Lowest energy at 1 flux quantum per cell in an oblique lattice with plane group p1

A spinless charge in the infinite plane has H = (−i∇ − A)² + V, with

V = −0.2 C₁ − 0.1 C₂ − 0.2 C₃
C₁ = cos x
C₂ = cos y
C₃ = sin(x − y)

The coordinates are the phases bᵢ·r of the cell's reciprocal basis, so ∇² = ∂x² + 0.5∂x∂y + 1.5∂y², with energies in units of ħ²b₁²/2m. Reciprocal vectors G = (h, j) have integer entries, and |G|² = h² + 0.5hj + 1.5j². Lengths are in units of 1/b₁. The field B = curl A is uniform, and B times the cell's area is 2π × 1. Bound the bottom E₀ of the spectrum.

Bounds are rounded outwards (lower ones down, upper ones up) unless marked ≈, and the factors exp(−X/2) and √(1 − exp(−X)) below are rounded up. Percentages come from the printed numbers.

The cell's area is 4π²/√1.4375, so B ≈ 0.1908201, and without V the Landau levels are (2n + 1)B. Term by term V ≥ −(0.2×1 + 0.1×1 + 0.2×1) = −0.5, and subdividing the cell proves V ≥ v = −0.441. Hence E₀ ≥ B + v ≥ −0.2502. By the diamagnetic inequality, E₀ is also at least its value with no field, which plane waves put above −0.0331. To mix the two, let K = (−i∇ − A)² ≥ B and write H = 0.6K + (0.4K + V). The bracket is at least the bottom of −0.4∇² + V, which plane waves put above −0.0796. So E₀ ≥ 0.6B − 0.0796 ≥ 0.0348, better than either.

Let P project on the lowest Landau level. It turns a wave exp(iG·r) into exp(−X/2) times a unitary, with X = |G|²/2B. These are the waves of V and V²:

wave | G² | sum of coefficients' sizes ≤ | X | exp(−X/2) ≤
C₁ | 1 | 1 | 2.62 | 0.270
C₂ | 1.5 | 1 | 3.93 | 0.141
C₃ | 2 | 1 | 5.24 | 0.073
C₄ = sin x | 1 | 1 | 2.62 | 0.270
C₅ = sin y | 1.5 | 1 | 3.93 | 0.141
C₆ = cos(x − y) | 2 | 1 | 5.24 | 0.073
C₇ = cos(x + y) | 3 | 1 | 7.86 | 0.020
C₈ = cos 2x | 4 | 1 | 10.5 | 0.006
C₉ = sin(2x − y) | 4.5 | 1 | 11.8 | 0.003
C₁₀ = sin(x − 2y) | 6 | 1 | 15.7 | 0.001
C₁₁ = cos 2y | 6 | 1 | 15.7 | 0.001
C₁₂ = cos(2x − 2y) | 8 | 1 | 21.0 | 0.001

So ‖PVP‖ ≤ 0.2×0.27 + 0.1×0.141 + 0.2×0.073 = 0.0827. Each wave leaks out of the level with amplitude √(1 − exp(−X)), so the squared coupling to higher levels is at most (0.2×0.963 + 0.1×0.991 + 0.2×0.998)² ≤ 0.2414. It's also at most ‖PV²P‖, and
V² = 0.045 + 0.02 C₄ − 0.04 C₅ + 0.02 C₆ + 0.02 C₇ + 0.02 C₈ + 0.04 C₉ + 0.02 C₁₀ + 0.005 C₁₁ − 0.02 C₁₂
makes that at most 0.045 + 0.02×0.27 + 0.04×0.141 + 0.02×0.073 + 0.02×0.02 + 0.02×0.006 + 0.04×0.003 + 0.02×0.001 + 0.005×0.001 + 0.02×0.001 ≤ 0.0582. The two blocks of H are at least B − 0.0827 ≥ 0.10812 and 3B + v ≥ 0.13146. The 2×2 matrix with that diagonal and squared coupling 0.0582 gives E₀ ≥ −0.1218, which is no improvement. From above, the level's Gaussian state damps each wave by exp(−X). Centred at (0, 11/6)π, where C₁ ≈ 1.00, C₂ ≈ 0.87 and C₃ ≈ 0.50, it gives E₀ ≤ 0.1741.

The unitaries for (1, 0) and (0, 1) commute up to exp(±2πi × 1), so they reduce to plain phases exp(iθ₁) and exp(iθ₂). Now let P keep N levels. At each θ, Ritz's method gives an upper bound. Any E < (2N + 1)B + v is a lower one if no eigenvalue falls below it on subtracting [PV²P − (PVP)²]/[(2N + 1)B + v − E] (Schur). The best state's energy is stationary in θ, so a grid of half-spacing δ misses it by at most ½Σ|V(G)|(|h| + |j|)²δ² ≈ 0.550δ², an allowance that the lower bounds include.

N | (2N + 1)B + v | E₀ ≥ | E₀ ≤ | width/(B − E₀) | allowance for θ | time
1 | 0.13 | −0.0885 | 0.1168 | 212% | 0.0019 | 0.4 s
2 | 0.51 | 0.0408 | 0.1159 | 78% | 0.0019 | 0.5 s
4 | 1.28 | 0.0837 | 0.1055 | 23% | 0.00021 | 0.5 s
8 | 2.80 | 0.0937 | 0.0956 | 2.0% | 2.3×10⁻⁵ | 0.7 s
32 | 11.96 | 0.094135 | 0.094159 | 0.025% | 2.3×10⁻⁵ | 1.2 s

So 0.094135 ≤ E₀ ≤ 0.094159, and the lattice lowers the energy by between 0.096661 and 0.096686. The lowest level's upper bound alone finds 77% of the proved 0.096661. At other fields:

flux quanta | B | E₀ | B − E₀
0 | 0 | [−0.0331, −0.0330] | [0.0330, 0.0331]
1 | 0.1908201 | [0.094135, 0.094159] | [0.096661, 0.096686]
2 | 0.38164 | [0.2445, 0.2451] | [0.1365, 0.1372]